Four spin-½ fermions on a ring with two barriers

Four spin-½ fermions (ħ = m = 1) move in the continuum on a ring of circumference 8, with −4 ≤ x ≤ 4, in the potential v(x) = 0.5χ[−2.5, −1.5] + 0.5χ[1.75, 2.25], where χ is 1 on its interval and 0 elsewhere. They have the Rydberg-dressed repulsion w(r) = 2/[1 + (r/2)⁶] along the chord r = (8/π)|sin(πΔx/8)|. E is the lowest singlet without flux. What does a flux Φ of half a quantum do?

Bounds, including those on w and one-particle levels, are rounded outwards (lower ones down, upper ones up). Gaps come from the printed numbers.

The lowest one-particle levels are:
Φ | orbital | free wavenumber | energy to first order in v | certified at least
0 | 1 | 0 | 0 + 0.094 | 0.077
0 | 2, 3 | ±(1/4)π | 0.308 + 0.094 ± 0.087 | 0.314, 0.477
0 | 4, 5 | ±(1/2)π | 1.234 + 0.094 ± 0.068 | 1.258, 1.402
½ | 1, 2 | ±(1/8)π | 0.077 + 0.094 ± 0.030 | 0.132, 0.173
½ | 3, 4 | ±(3/8)π | 0.694 + 0.094 ± 0.020 | 0.767, 0.813
Dropping w gives E ≥ 2 × 0.077 + 2 × 0.314 = 0.782, and w ≥ w(8/π) ≥ 0.380 for each of six pairs raises that to 3.062.

A preliminary trial state gives E ≤ 6.97. Bazley's inequality w ≥ P[P(w + c)⁻¹P]⁻¹P − c holds for any projection P and shift c > 0. If P keeps the orbital products with energy under the cutoff 6.97 + 6c, all others stay at or above 6.97, and a finite matrix gives the bound. Projected singly, the pairs in the orbitals (1,1,2,2), even or odd under exchange, would trade means for harmonic means:
pair | number | ⟨w⟩ | 1/⟨1/(w + 0.02)⟩ − 0.02
(1,1) even | 1 | 1.267 | 0.873
(1,2) odd | 3 | 1.253 − 0.506 ≈ 0.747 | 0.577
(1,2) even | 1 | 1.253 + 0.506 ≈ 1.759 | 1.582
(2,2) even | 1 | 1.239 | 0.797
First order is about 0.782 + 1.267 + 3 × 0.747 + 1.759 + 1.239 ≈ 7.288. The cutoff 7.09 keeps 196 singlets and gives 6.955. The best trial state's main configurations in the first eight orbitals have these uncertified weights.
orbitals | energy | in that matrix's lowest state | in the best trial state
(1,1,2,2) | 2 × 0.077 + 2 × 0.314 = 0.782 | 0.8737 | 0.8736
(1,2,2,5) | 0.077 + 2 × 0.314 + 1.402 = 2.107 | 0.0342 | 0.0348
(1,2,3,4) | 0.077 + 0.314 + 0.477 + 1.258 = 2.126 | 0.0318 | 0.0321
(2,2,3,3) | 2 × 0.314 + 2 × 0.477 = 1.582 | 0.0213 | 0.0208
(1,2,2,3) | 0.077 + 2 × 0.314 + 0.477 = 1.182 | 0.0157 | 0.0157
(1,1,3,3) | 2 × 0.077 + 2 × 0.477 = 1.108 | 0.0085 | 0.0082
(2,3,4,5) | 0.314 + 0.477 + 1.258 + 1.402 = 3.451 | 0.0036 | 0.0034
all others | – | 0.0112 | 0.0114

Rayleigh–Ritz gives upper bounds, and gaps are relative to w's effect, 6.18.
c | cutoff | states | lower | upper | gap | time
0.02 | 7.09 | 196 | 6.9558 | 6.9655 | 0.16% | 90 ms
0.7 | 11.17 | 500 | 6.96350 | 6.96399 | 0.0079% | 0.21 s
2 | 18.97 | 1482 | 6.963824 | 6.963906 | 0.0013% | 1.3 s
At the fixed cutoff 11.17, c = 0.035 gives 6.96321, c = 0.35 gives 6.96338, c = 0.7 gives 6.96350 and c = 0.77 gives only the omitted states' 11.17 − 6 × 0.77 = 6.55. Altogether 6.963824 ≤ E ≤ 6.963906.

The same method encloses the other states.
state | bound without w | main orbitals and weight | lower | upper | minus E
lowest triplet at Φ = 0 | 0.945 | (1,1,2,3), 88% | 7.32029 | 7.32049 | [0.356384, 0.356666]
lowest quintet at Φ = 0 | 2.126 | (1,2,3,4), 98% | 8.333791 | 8.333833 | [1.369885, 1.370009]
lowest singlet at Φ = ½ | 0.610 | (1,1,2,2), 86% | 6.855643 | 6.855726 | [−0.108263, −0.108098]
lowest triplet at Φ = ½ | 1.204 | (1,2,2,3), 54% | 7.53425 | 7.53443 | [0.570344, 0.570606]
lowest quintet at Φ = ½ | 1.885 | (1,2,3,4), 98% | 8.105656 | 8.105699 | [1.141750, 1.141875]
The flux lowers the ground state by between 0.108098 and 0.108263. The ground state is a singlet at both fluxes.

Other repulsions give:
w | ground state at Φ = 0 | at Φ = ½ | shift
0.2/[1 + (r/2)⁶] | singlet [1.42773, 1.42775] | singlet [1.26237, 1.26240] | [−0.16538, −0.16533]
0.5/[1 + (r/2)⁶] | singlet [2.37468, 2.37472] | singlet [2.22160, 2.22165] | [−0.15312, −0.15303]
1/[1 + (r/2)⁶] | singlet [3.92389, 3.92397] | singlet [3.78878, 3.78887] | [−0.13519, −0.13502]
3/[1 + (r/2)⁶] | singlet [9.95970, 9.96027] | singlet [9.87052, 9.87120] | [−0.08975, −0.08850]